Ground-state bootstrap of coupled anharmonic modes

On the whole of ℝ⁴, with ħ = 1, H = ½(p_x² + p_y² + p_z² + p_w²) + V and
  V = x² + x⁴ + 0.5y² + y⁴ + z² + 0.5z⁴ + 0.5w² + w⁴ + z²w² + 0.1x²w − 0.5yw.
Bound the ground energy E₀ on both sides.

Bounds, including derived ones, are rounded outwards (lower ones down, upper ones up). Widths, growth factors and percentages come from the printed numbers, and keep two significant digits.

The ground state is invariant under z → −z and x → −x. The partial derivatives of V are
  V_x = 4x³ + 0.2xw + 2x
  V_y = 4y³ + y − 0.5w
  V_z = 2z³ + 2zw² + 2z
  V_w = 2z²w + 4w³ + 0.1x² − 0.5y + w
Stationarity, ⟨[H, O]⟩ = 0, gives
  O = xp_x: ⟨p_x²⟩ = 4⟨x⁴⟩ + 0.2⟨x²w⟩ + 2⟨x²⟩
  O = yp_y: ⟨p_y²⟩ = 4⟨y⁴⟩ + ⟨y²⟩ − 0.5⟨yw⟩
  O = zp_z: ⟨p_z²⟩ = 2⟨z⁴⟩ + 2⟨z²w²⟩ + 2⟨z²⟩
  O = wp_w: ⟨p_w²⟩ = 2⟨z²w²⟩ + 4⟨w⁴⟩ + 0.1⟨x²w⟩ − 0.5⟨yw⟩ + ⟨w²⟩
  O = p_y: 4⟨y³⟩ + ⟨y⟩ − 0.5⟨w⟩ = 0
  O = p_w: 2⟨z²w⟩ + 4⟨w³⟩ + 0.1⟨x²⟩ − 0.5⟨y⟩ + ⟨w⟩ = 0
So E₀ = ⟨ε⟩, with ε = 3x⁴ + 3y⁴ + 1.5z⁴ + 3z²w² + 3w⁴ + 0.25x²w + 2x² + y² − yw + 2z² + w².

Every state has ⟨O†O⟩ ≥ 0, and the ground state also has ⟨O†[H, O]⟩ ≥ 0, as O cannot lower its energy. For O = ∂_x + W, with a polynomial W, these are ⟨P⟩ ≥ 0 and ⟨N⟩ ≥ 0, where
  P = xV_x + W² − W_x, N = ½V_xx − 2WV_x + 0.5|∇W|², and likewise in the other variables.

From below:
  O = ∂_x + 1.8x: P₁ = 4x⁴ + 0.2x²w + 5.24x² − 1.8
  O = ∂_y + 1.5y − 0.2w: P₂ = 4y⁴ + 3.25y² − 1.1yw + 0.04w² − 1.5
  O = ∂_z + 1.8z: P₃ = 2z⁴ + 2z²w² + 5.24z² − 1.8
  O = ∂_w − 0.2y + 1.7w + 0.1x²: P₄ = 0.01x⁴ + 2z²w² + 4w⁴ − 0.04x²y + 0.44x²w + 0.04y² − 1.18yw + 3.89w² − 1.7
  ε − 0.5P₁ − 0.5P₂ − 0.5P₃ − 0.5P₄ = 0.995x⁴ + y⁴ + 0.5z⁴ + z²w² + w⁴ + 0.02x²y − 0.07x²w − 0.62x² − 0.645y² + 0.14yw − 0.62z² − 0.965w² + 3.4
This equals 2.86 + vᵀGv, where the positive pivots of G's Gaussian elimination show that it is a sum of squares:
  v = (w², z², y², x², w, y, 1), G = [1, 0.5, 0, 0, 0, 0, −0.524; 0.5, 0.5, 0, 0, 0, 0, −0.31; 0, 0, 1, 0, 0, 0, −0.365; 0, 0, 0, 0.995, −0.035, 0.01, −0.31; 0, 0, 0, −0.035, 0.083, 0.07, 0; 0, 0, 0, 0.01, 0.07, 0.085, 0; −0.524, −0.31, −0.365, −0.31, 0, 0, 0.54], pivots ≈ 1.0, 0.25, 1.0, 1.0, 0.082, 0.024, 0.019
Hence E₀ ≥ 2.86.

From above:
  O = ∂_x + 2.5x: N₅ = −20x⁴ − x²w − 4x² + 0.1w + 4.125
  O = ∂_y + 2.6y: N₆ = −20.8y⁴ + 0.8y² + 2.6yw + 3.88
  O = ∂_z + 2.2z: N₇ = −8.8z⁴ − 8.8z²w² − 5.8z² + w² + 3.42
  O = ∂_w + 2.5w: N₈ = −10z²w² − 20w⁴ − 0.5x²w + 2.5yw + z² + w² + 3.625
  −ε − 0.23N₅ − 0.2N₆ − 0.23N₇ − 0.21N₈ = 1.6x⁴ + 1.16y⁴ + 0.524z⁴ + 1.124z²w² + 1.2w⁴ + 0.085x²w − 1.08x² − 1.16y² − 0.045yw − 0.876z² − 1.44w² − 0.023w − 3.2726
This equals −4.27 + vᵀGv:
  v = (w², z², yw, y², x², w, 1), G = [1.2, 0.562, 0, −0.03, 0, 0, −0.73; 0.562, 0.524, 0, 0, 0, 0, −0.438; 0, 0, 0.06, 0, 0, 0, −0.0225; −0.03, 0, 0, 1.16, 0, 0, −0.58; 0, 0, 0, 0, 1.6, 0.0425, −0.54; 0, 0, 0, 0, 0.0425, 0.02, −0.0115; −0.73, −0.438, −0.0225, −0.58, −0.54, −0.0115, 0.9974], pivots ≈ 1.2, 0.26, 0.060, 1.2, 1.6, 0.019, 0.023
Hence E₀ ≤ 4.27.

Give weight 1 to x, y, z and w and weight 2 to each momentum. Both conditions, for all O up to a total weight, and stationarity, for products of two such O, form a semidefinite program in the moments. Its least and greatest ⟨H⟩ bound E₀, and its duals are checked exactly. The width between the bounds is relative to the zero-point energy, E₀ − min V ≈ 3.43.

constraints | free moments | lower | upper | width | seconds
⟨V⟩ with position moments only | 29 | −0.0001 | none | — | 0.05
weight 2, without ⟨O†[H, O]⟩ ≥ 0 | 26 | 2.95 | none | — | 0.06
weight 2 (19 operators) | 40 | 2.95 | 4.21 | 0.37 | 0.09
weight 3 (55 operators) | 140 | 3.4295 | 3.474 | 0.013 | 2
weight 4 (140 operators) | 332 | 3.432381 | 3.43284 | 1.3×10⁻⁴ | 33

Trial states give E₀ ≤ 3.4378 (Hartree product) and E₀ ≤ 3.432392 (15 oscillator states a variable). The bootstrap's upper bound passes the first at weight 4.

With constraints left out at weight 3, each bound's distance from the opposite end of the best interval, [3.432381, 3.432392], grows by the factor in brackets:

restriction | lower | upper
momenta appear in no product | 3.4227 (×3.4) | 4.19 (×18)
no O above weight 2 mixes variables | 3.418 (×5.0) | 3.487 (×1.3)
⟨O†O⟩ only to weight 2 | 2.95 (×170) | 4.21 (×19)
no O of weight 3 acts on z | 3.355 (×27) | 3.58 (×3.5)
no O of weight 3 acts on w | 3.29 (×49) | 3.70 (×6.4)

The same constraints bound other means. The further columns are uncertified.

mean of | certified at weight 3 | a loose optimum at weight 2, without ⟨O†[H, O]⟩ ≥ 0 | Hartree product state
y | [−0.008, 0.007] | −0.00055 | −0.00076
w | [−0.012, 0.001] | −0.0055 | −0.0057
x² | [0.2293, 0.2348] | 0.28 | 0.23
y² | [0.2509, 0.2605] | 0.33 | 0.26
z² | [0.2501, 0.2540] | 0.28 | 0.25
w² | [0.2400, 0.2481] | 0.30 | 0.24
x²w² | [0.0550, 0.0644] | 0.086 | 0.057
z²w² | [0.0581, 0.0642] | 0.085 | 0.062
yw | [0.0117, 0.0197] | 0.032 | 0 within 10⁻⁴

The covariance of x² and w² is in [−0.004, 0.010], which leaves its sign open. A Gaussian with variances 0.23, 0.25, 0.25 and 0.24, centred at (0, 0, 0, −0.01), gives E₀ ≤ 3.4621, above the best upper bound by 0.87% of the zero-point energy. The harmonic approximation min V + ½Σω, with min V ≈ 0 and ω ≈ 0.71, 1.22, 1.41, 1.41, gives 2.375, which is provably too low.